The bottom of a frustrated band on an infinite decorated chain of four sites per cell

The operator cᵢ† puts a particle on site i. H is the sum of h over all shifts of the site numbers by multiples of 4. Enclose the lowest one-particle energy E₀ for
  (a) h = (−c₁†c₂ − c₁†c₃ + c₁†c₅ − c₂†c₃ + c₂†c₄ − c₃†c₄ + c₃†c₇ + c₄†c₇ + h.c.) + 2c₁†c₁ + 2c₂†c₂ + c₃†c₃ + 2c₄†c₄
  (b) h = (2c₁†c₂ − 2c₁†c₃ + 2c₁†c₅ + 2c₂†c₃ − 2c₂†c₄ + 2c₃†c₄ − 2c₃†c₇ + 2c₄†c₇ + h.c.) − c₁†c₁ + c₂†c₂ + c₃†c₃ + c₄†c₄
  (c) h = (−c₁†c₂ + 2c₁†c₃ + c₁†c₅ − c₂†c₃ + c₂†c₄ + c₃†c₄ + c₃†c₇ + 2c₄†c₇ + h.c.)
  (d) h = (c₁†c₂ − 2c₁†c₃ + 2c₁†c₅ + c₂†c₃ + c₂†c₄ − 2c₃†c₄ + 2c₃†c₇ − 2c₄†c₇ + h.c.) + 2c₃†c₃ + 2c₄†c₄

Bounds are rounded outwards (lower ones down, upper ones up). Percentages come from the rounded numbers as printed.

(a) For amplitudes that gain a phase z = exp(ik) per cell, H becomes
  [2 + z + z⁻¹, −1, −1, 0]
  [−1, 2, −1, 1]
  [−1, −1, 1 + z + z⁻¹, −1 + z⁻¹]
  [0, 1, −1 + z, 2]
Making every hopping negative can only lower E₀, as replacing ψ by |ψ| shows. The least ratio Hψ/ψ of any positive ψ is then a lower bound (Barta). With all hoppings negative and z = 1, (1, 1, 2, 1) goes to (−3, −2, −6, −3), so E₀ ≥ −3.

With the true signs, and x = cos k in [−1, 1], the leading minors of H + 2.6 are
  2x + 4.6 ≥ 2.6, least at x = −1
  9.2x + 20.16 ≥ 10.96, least at x = −1
  18.4x² + 71.44x + 61.376 ≥ 8.336, least at x = −1
  95.04x² + 326.944x + 237.6496 ≥ 5.7456, least at x = −1
The last is never negative and the others are positive, so by Sylvester's criterion E₀ ≥ −2.6. But det(H + 2.5) = 91x² + 303.5x + 211.4375 is −1.0625 at x = −1, so a level lies below −2.5.

Hence −2.6 ≤ E₀ ≤ −2.5, a gap of 2.4% of the upper bound's depth below the spectrum's mean (at 7/4). Numerically (uncertified) E₀ ≈ −2.5167, so the lower bound has 83% of the slack.

(b) Now H(z) is
  [−1 + 2z + 2z⁻¹, 2, −2, 0]
  [2, 1, 2, −2]
  [−2, 2, 1 − 2z − 2z⁻¹, 2 + 2z⁻¹]
  [0, −2, 2 + 2z, 1]
With all hoppings negative and z = 1, (9, 5, 9, 5) goes to (−73, −41, −75, −41), so E₀ ≥ −25/3 ≥ −8.34.

With the true signs, the leading minors of H + 7.1 are
  4x + 6.1 ≥ 2.1, least at x = −1
  32.4x + 45.41 ≥ 13.01, least at x = −1
  −129.6x² + 64.8x + 295.021 ≥ 100.621, least at x = −1
  −1308.96x² − 323.2x + 1715.1501 ≥ 82.9901, least at x = 1
So E₀ ≥ −7.1. But det(H + 7) = −1280x² − 320x + 1584 is −16 at x = 1, so a level lies below −7.

Hence −7.1 ≤ E₀ ≤ −7, a gap of 1.3% of the upper bound's depth below the spectrum's mean (at 1/2). Numerically E₀ ≈ −7.0166, so the lower bound has 83% of the slack.

(c) Now H(z) is
  [z + z⁻¹, −1, 2, 0]
  [−1, 0, −1, 1]
  [2, −1, z + z⁻¹, 1 + 2z⁻¹]
  [0, 1, 1 + 2z, 0]
With all hoppings negative and z = 1, (6, 4, 9, 6) goes to (−34, −21, −52, −31), so E₀ ≥ −52/9 ≥ −5.78.

With the true signs, the leading minors of H + 4.2 are
  2x + 4.2 ≥ 2.2, least at x = −1
  8.4x + 16.64 ≥ 8.24, least at x = −1
  16.8x² + 66.56x + 52.888 ≥ 3.128, least at x = −1
  24.96x² + 141.392x + 120.8896 ≥ 4.4576, least at x = −1
So E₀ ≥ −4.2. But det(H + 4.1) = 22.44x² + 126.244x + 102.0561 is −1.7479 at x = −1, so a level lies below −4.1.

Hence −4.2 ≤ E₀ ≤ −4.1, a gap of 2.4% of the upper bound's depth below the spectrum's mean (at 0). Numerically E₀ ≈ −4.1298, so the lower bound has 70% of the slack.

(d) Now H(z) is
  [2z + 2z⁻¹, 1, −2, 0]
  [1, 0, 1, 1]
  [−2, 1, 2 + 2z + 2z⁻¹, −2 − 2z⁻¹]
  [0, 1, −2 − 2z, 2]
With all hoppings negative and z = 1, (9, 4, 9, 5) goes to (−58, −23, −60, −30), so E₀ ≥ −20/3 ≥ −6.67.

With the true signs, the leading minors of H + 5.6 are
  4x + 5.6 ≥ 1.6, least at x = −1
  22.4x + 30.36 ≥ 7.96, least at x = −1
  89.6x² + 287.68x + 198.736 ≥ 0.656, least at x = −1
  469.76x² + 1665.088x + 1198.5536 ≥ 3.2256, least at x = −1
So E₀ ≥ −5.6. But det(H + 5.5) = 452x² + 1577x + 1107.8125 is −17.1875 at x = −1, so a level lies below −5.5.

Hence −5.6 ≤ E₀ ≤ −5.5, a gap of 1.5% of the upper bound's depth below the spectrum's mean (at 1). Numerically E₀ ≈ −5.5849, so the upper bound has 85% of the slack.